Binary alloy on the bcc lattice, with V₁, V₂, V₄ and V₅

The infinite bcc lattice consists of the integer points (x, y, z) with all three coordinates even or all odd, with metric R² = x² + y² + z². Each site has an occupation n = 0 or 1, and H = Σ V nᵢnⱼ, counting each pair once, with couplings labelled by symmetry class. A solute atom has n = 1, and a host atom n = 0.

class | R² | example | pairs per site
1 | 3 | (0,0,0) to (1,1,1) | 4
2 | 4 | (0,0,0) to (2,0,0) | 3
4 | 11 | (0,0,0) to (3,1,1) | 12
5 | 12 | (0,0,0) to (2,2,2) | 4

Bound the least energy per site E₀ at each concentration θ from 0 to 1/2, for (V₁, V₂, V₄, V₅) = (20, −16, −5, 5), (12, −3, 1, 4), (20, 14, 14, 21), (3, 2, 1, 1) and (8, 4, 2, −5).

With spatial averages θ = ⟨n⟩ and P = ⟨nᵢnⱼ⟩, the energy per site is E = 4V₁P₁ + 3V₂P₂ + 12V₄P₄ + 4V₅P₅. An inequality that holds in every state of a small cluster can be averaged over all the cluster's symmetry images. That makes it a linear constraint on these moments in any configuration, periodic or not. Below, a, b, c, … are the values on a cluster's sites, in order, and brackets give the classes of their pairs. Coexisting domains of two structures attain the chord between their points (θ, E). Kanamori's method proves a chord to be E₀ by writing E minus the chord as a sum of nonnegative terms.

For (20, −16, −5, 5), E = 80P₁ − 48P₂ − 60P₄ + 20P₅. A search of periodic cells suggests these structures, with moments (θ, P₁, P₂, P₄, P₅):
I: the pure host; (0, 0, 0, 0, 0); E = 0
II: solute atoms only where z ≡ 0 mod 3 (3-site cell, C11b order); (1/3, 0, 2/9, 1/9, 0); E = −52/3
III: host atoms only where z ≡ 0 mod 3 (3-site cell, C11b order); (2/3, 1/3, 5/9, 4/9, 1/3); E = −20

On the triangle a (−2,0,0), b (0,0,0), c (1,1,1) [bc in class 1; ab in 2; ac in 4], the integer N = b+c−a has ⟨N⟩ = θ and ⟨N²⟩ = 3θ + 2P₁ − 2P₂ − 2P₄, so N(N−1) ≥ 0 gives L₁ = θ + P₁ − P₂ − P₄ ≥ 0.
On the 5-site cluster a (1,1,−1), b (−2,0,0), c (0,0,0), d (1,−1,1), e (0,2,2) [ac, cd in 1; bc in 2; ad, ce in a further class 3, with R² = 8; ab, ae, bd, de in 4; be in 5], N = a−b+c+d−e has ⟨N⟩ = θ and ⟨N²⟩ = 5θ + 4P₁ − 2P₂ − 8P₄ + 2P₅, so N(N−1) ≥ 0 gives L₂ = 2θ + 2P₁ − P₂ − 4P₄ + P₅ ≥ 0.
Chord I–II is exact, as E + 52θ = 44L₁ + 4L₂ + 28P₁ + 16P₅ ≥ 0.
On (0,0,0), (1,1,1), (2,2,2) [ab, bc in 1; ac in 5], (a+b+c−1)(a+b+c−2) ≥ 0 gives L₃ = 1 − 3θ + 2P₁ + P₅ ≥ 0.
On the tetrahedron a (2,2,0), b (2,0,0), c (0,0,0), d (0,0,2) [ab, bc, cd in 2; da in 5], one of a = b, b = c, c = d, d ≠ a must fail. Their failure rates obey 3(2θ − 2P₂) + (1 − 2θ + 2P₅) ≥ 1, or L₄ = 2θ − 3P₂ + P₅ ≥ 0.
Chord II–III is exact, as E − (−8θ − 44/3) = (124/3)L₁ + (14/3)L₂ + (44/3)L₃ + (2/3)L₄ ≥ 0.

A linear program at fixed θ also bounds E₀, starting from the range that the one-site moment leaves each term alone (Fréchet's inequalities). The table gives its bound at the θ of II as larger clusters are admitted, and the gap there, relative to the 148/9 by which II beats a random arrangement with the same θ, which has E = −8/9.

θ | 1/3 | gap
each term alone (Fréchet) | −36 | 114%
plus L on ≤ 3 sites | −20 | 16%
plus L on ≤ 4 sites | −20 | 16%
plus L on ≤ 5 sites | −52/3 | 0

For (12, −3, 1, 4), E = 48P₁ − 9P₂ + 12P₄ + 16P₅. The candidates are:
I: θ = 0, E = 0
IV: solute atoms only where z ≡ 0 mod 4 (4-site cell, space group P4/mmm); (1/4, 0, 1/6, 0, 0); E = −3/2
II: θ = 1/3, E = −2/3
V: solute atoms only where x ≡ 0 mod 2 (2-site cell, B2 order); (1/2, 0, 1/2, 0, 1/2); E = 7/2

Chord I–IV is exact, as E + 6θ = 3L₄ + 48P₁ + 12P₄ + 13P₅ ≥ 0.
On the tetrahedron a (1,1,−1), b (0,2,0), c (−1,−1,1), d (2,0,2) [ab in 1; ad, bc, cd in 4; ac, bd in 5], N = a+b+c+d has ⟨N⟩ = 4θ and ⟨N²⟩ = 4θ + 2P₁ + 6P₄ + 4P₅, so (N−1)(N−2) ≥ 0 gives L₅ = 1 − 4θ + P₁ + 3P₄ + 2P₅ ≥ 0.
Chord IV–II is exact, as E − (10θ − 4) = 3L₄ + 4L₅ + 44P₁ + 5P₅ ≥ 0.
Chord II–V is exact, as E − (25θ − 9) = 5L₃ + 3L₄ + 4L₅ + 34P₁ ≥ 0.
The formation energies E − 67θ are −73/4 (IV), −23 (II) and −30 (V). At θ = 1/2 the linear program's bound, with Fréchet's inequalities always kept, drops from 7/2 to 17/6 without L₃. No other single L matters there.

For (20, 14, 14, 21), E = 80P₁ + 42P₂ + 168P₄ + 84P₅. The candidates are:
I: θ = 0, E = 0
VI: solute atoms only where x + y + z ≡ 0 mod 4 (4-site cell, D0₃ order); (1/4, 0, 0, 0, 0); E = 0
VII: solute atoms only where x + y + z ≡ 0, 1 mod 4 (4-site cell, B32 order); (1/2, 1/4, 0, 1/4, 0); E = 62

Chord I–VI is exact, as E = 80P₁ + 42P₂ + 168P₄ + 84P₅ ≥ 0.
On the tetrahedron a (3,1,−1), b (0,0,0), c (0,2,0), d (3,1,1) [ad, bc in 2; ab, ac, bd, cd in 4], N = a+b+c+d has ⟨N⟩ = 4θ and ⟨N²⟩ = 4θ + 4P₂ + 8P₄, so (N−1)(N−2) ≥ 0 gives L₆ = 1 − 4θ + 2P₂ + 4P₄ ≥ 0.
On the tetrahedron a (0,0,0), b (2,0,0), c (1,−1,1), d (1,1,1) [ac, ad, bc, bd in 1; ab, cd in 2], N = a+b+c+d has ⟨N⟩ = 4θ and ⟨N²⟩ = 4θ + 8P₁ + 4P₂, so (N−1)(N−2) ≥ 0 gives L₇ = 1 − 4θ + 4P₁ + 2P₂ ≥ 0.
Chord VI–VII is exact, as E − (248θ − 62) = 42L₅ + (21/2)L₆ + (19/2)L₇ + 2P₂ ≥ 0.
The formation energies E − 374θ are −187/2 (VI) and −125 (VII). At θ = 1/2 the linear program's bound drops from 62 to 48 without L₅ and 103/2 without L₆. No other single L matters there.

For (3, 2, 1, 1), E = 12P₁ + 6P₂ + 12P₄ + 4P₅. The candidates are:
I: θ = 0, E = 0
VI: θ = 1/4, E = 0
V: θ = 1/2, E = 5

Chord I–VI is exact, as E = 12P₁ + 6P₂ + 12P₄ + 4P₅ ≥ 0.
Chord VI–V is exact, as E − (20θ − 5) = 2L₅ + (3/2)L₆ + (3/2)L₇ + 4P₁ ≥ 0.
The formation energies E − 34θ are −17/2 (VI) and −12 (V). At θ = 1/2 the linear program's bound drops from 5 to 9/2 without L₆. No other single L matters there.

For (8, 4, 2, −5), E = 32P₁ + 12P₂ + 24P₄ − 20P₅. The candidates are:
I: θ = 0, E = 0
VIII: solute atoms only at (0,0,0), with periods (2,2,2), (2,−2,2), (−2,2,2) (8-site cell, space group Im-3m); (1/8, 0, 0, 0, 1/8); E = −5/2
IX: solute atoms only at (0,0,0), with periods (0,2,0), (2,0,2), (2,0,−2) (4-site cell, space group P4/mmm); (1/4, 0, 1/12, 0, 1/4); E = −4
X: solute atoms only at (0,0,0), (2,0,0), (0,2,0), with periods (2,2,2), (2,−2,2), (−2,2,2) (8-site cell, space group Im-3m); (3/8, 0, 1/4, 0, 3/8); E = −9/2
V: θ = 1/2, E = −4

On (0,0,0), (2,2,2) [in class 5], L₈ = ⟨a(1−b)⟩ = θ − P₅ ≥ 0.
Chord I–VIII is exact, as E + 20θ = 20L₈ + 32P₁ + 12P₂ + 24P₄ ≥ 0.
On a (−1,1,−1), b (1,1,−1), c (0,0,0), d (2,0,0), e (0,2,0), f (2,2,0), g (−1,1,1), k (1,1,1), l (0,0,2), add these lines, whose means follow the arrows:
  2l + f − (a + b + c + d + e + g + k) → −4θ
  ac + ae + bc + bd + be + cg + ck + dk + eg + ek + fk − gl → 10P₁
  2(cl + df + ef) + ab + ag + bk + cd + ce + gk → 12P₂
  2fg + ad + af + bl + dg → 6P₄
  −4fl → −4P₅
  ak + bg + de − (cf + dl + el) → 0, in class 3
Over 2⁹ states the least sum is −1, so L₉ = 1 − 4θ + 10P₁ + 12P₂ + 6P₄ − 4P₅ ≥ 0.
Chord VIII–IX is exact, as E − (−12θ − 1) = 16L₈ + L₉ + 22P₁ + 18P₄ ≥ 0.
On the sites of L₉, add:
  2f − 2(a + b + c + d + e + g + k) → −12θ
  ac + ae + bc + bd + be + bf + cg + ck + dk + eg + ek + fk → 12P₁
  4cl + ab + ag + bk + cd + ce + df + ef + gk → 12P₂
  ad + af + dg + fg → 4P₄
  −4fl → −4P₅
  ak + bg + de − 3cf → 0, in class 3
Over 2⁹ states the least sum is −3, so L₁₀ = 3 − 12θ + 12P₁ + 12P₂ + 4P₄ − 4P₅ ≥ 0.
Chord IX–X is exact, as E − (−4θ − 3) = 16L₈ + L₁₀ + 20P₁ + 20P₄ ≥ 0.
Chord X–V is exact, as E − (4θ − 6) = 6L₆ + 20L₈ + 32P₁ ≥ 0.
The formation energies E − 48θ are −17/2 (VIII), −16 (IX), −45/2 (X) and −28 (V).

The searches whose results were kept took 0.6 s, with candidate clusters and inequalities already listed.